Cutting a benzenoid C₃₄H₂₀ hydrocarbon of eight rings into fragments: lower bounds in the extended Hubbard model

The molecule is C₃₄H₂₀, with the SMILES c1ccc2c(c1)ccc1c3ccccc3c3c4ccccc4c4ccc5ccccc5c4c3c21. Its 34 carbons, numbered in that order, have one π orbital each, and the 41 bonds are 1–2–3–4–5–6, 7–8–…–34, 1–6, 4–34, 5–7, 9–34, 10–15, 16–33, 17–22, 23–32 and 26–31. The Hamiltonian is H = −t Σ hᵢⱼ + U Σ nᵢ↑nᵢ↓ + V Σ (nᵢ − 1)(nⱼ − 1), where hᵢⱼ = Σσ (c†ᵢσ cⱼσ + h.c.) hops along a bond. Here t = 1, U = 12 and V = 1.5 on the bonds, so energies are in units of t.

We bound E₀, the lowest energy of this finite lattice model with 34 π electrons, using interacting pieces of at most six atoms.

Bounds are rounded outwards (lower ones down, upper ones up). Gaps and percentages come from the printed numbers.

From above, the best determinant found, which breaks spin symmetry with |n↑ − n↓| up to 0.96, gives −7.690 and a matrix-product state of bond dimension 300 gives E₀ ≤ −9.909, with a hopping energy of −19.2. For a lower bound, put xᵢ = nᵢ − 1 and qᵢ = xᵢ²/2. Since Σxᵢ = 0, the on-site terms equal 12Σqᵢ. If H is cut into pieces, E₀ is at least the sum of their lowest eigenvalues, each taken over all electron numbers N and spins S (Anderson's bound).

Start with the bonds. Each term is shared equally among those of the 41 pieces that contain it. Like pieces share a row.

piece | how many | N, S | energy ≥
−h₁₂ + 6(q₁ + q₂) + (3/2)x₁x₂ | 14 | 2, 0 | −0.7604
−h₃₄ + 6q₃ + 4q₄ + (3/2)x₃x₄ | 12 | 2, 0 | −0.9076
−h₄₅ + 4(q₄ + q₅) + (3/2)x₄x₅ | 15 | 2, 0 | −1.1085

So E₀ ≥ −14×0.7604 − 12×0.9076 − 15×1.1085 = −38.1643. The pieces' ground states disagree: ⟨q₄⟩ is 0.085 in {3, 4} but 0.117 in {4, 34} (the symmetry-averaged trial state has 0.030). Moving a little of a term to the piece where it contributes the higher energy raises the sum.

The next table tunes the shares, then adds a free-electron piece that spans the whole graph (its minimum is −Σ|one-electron levels|), and then lets overlapping pieces trade terms Sᵢ·Sⱼ, xᵢxⱼ and longer hops that cancel in the sum.

pieces | how many | atoms in each | equal | tuned | free piece | trades | gap/hopping energy | seconds
bonds | 41 | 2 | −38.17 | −37.39 | −33.09 | −33.09 | 121% | 5.9
stars (an atom and its neighbours) | 34 | 3–4 | −18.73 | −12.83 | −12.83 | −12.77 | 15% | 12
connected triples | 62 | 3 | −21.46 | −16.28 | −16.28 | −16.21 | 33% | 29
hexagons | 8 | 6 | −15.65 | −15.26 | −15.26 | −15.26 | 28% | 12
connected sets of four | 112 | 4 | −20.21 | −12.24 | −12.24 | −11.89 | 10% | 190
bonds with all their neighbours | 41 | 4–6 | −17.26 | −11.52 | −11.52 | −11.17 | 6.6% | 120

For the bonds with all their neighbours, the three steps remove 78%, 0% and 5% of the equal shares' gap. The stars end above the hexagons, although the latter have up to six atoms.

Here is a whole certificate on the hexagons, with the shares from the column “tuned” rounded. Copies are images under the twofold symmetry of H. A piece's slack is its mean in the symmetry-averaged trial state less its bound.

piece | copies | N, S | energy ≥ | slack
−(h₁₂ + h₁₆ + h₂₃ + h₃₄ + h₅₆) − 0.4h₄₅ + 12(q₁ + q₂ + q₃ + q₆) + 2.1q₄ + 5.7q₅ + 1.5(x₁x₂ + x₁x₆ + x₂x₃ + x₃x₄ + x₅x₆) + 0.4x₄x₅ | 2 | 6, 0 | −1.839 | 0.365
−0.6h₄₅ − (h₄,₃₄ + h₅₇ + h₇₈ + h₈₉) − 0.4h₉,₃₄ + 9.9q₄ + 6.3q₅ + 12(q₇ + q₈) + 4.1(q₉ + q₃₄) + 1.1x₄x₅ + 1.5(x₄x₃₄ + x₅x₇ + x₇x₈ + x₈x₉) + 0.4x₉x₃₄ | 2 | 6, 0 | −1.938 | 0.770
−(h₉,₁₀ + h₁₅,₁₆ + h₃₃,₃₄) − 0.6h₉,₃₄ − 0.7h₁₀,₁₅ − 0.5h₁₆,₃₃ + 7.9(q₉ + q₃₄) + 8.2q₁₀ + 9q₁₅ + 6(q₁₆ + q₃₃) + 1.5(x₉x₁₀ + x₁₅x₁₆ + x₃₃x₃₄) + 1.1(x₉x₃₄ + x₁₀x₁₅) + 0.75x₁₆x₃₃ | 2 | 6, 0 | −2.013 | 1.174
−(h₁₀,₁₁ + h₁₁,₁₂ + h₁₂,₁₃ + h₁₃,₁₄ + h₁₄,₁₅) − 0.3h₁₀,₁₅ + 3.8q₁₀ + 12(q₁₁ + q₁₂ + q₁₃ + q₁₄) + 3q₁₅ + 1.5(x₁₀x₁₁ + x₁₁x₁₂ + x₁₂x₁₃ + x₁₃x₁₄ + x₁₄x₁₅) + 0.4x₁₀x₁₅ | 2 | 6, 0 | −1.840 | 0.366

So E₀ ≥ −2×1.839 − 2×1.938 − 2×2.013 − 2×1.840 = −15.260. The slacks of all copies add up to 5.350, which is this certificate's gap up to rounding, and 44% of that lies in the piece on {9, 10, 15, 16, 33, 34} and its image. The best entry in the table of all the cuts gives −11.17 ≤ E₀ ≤ −9.909.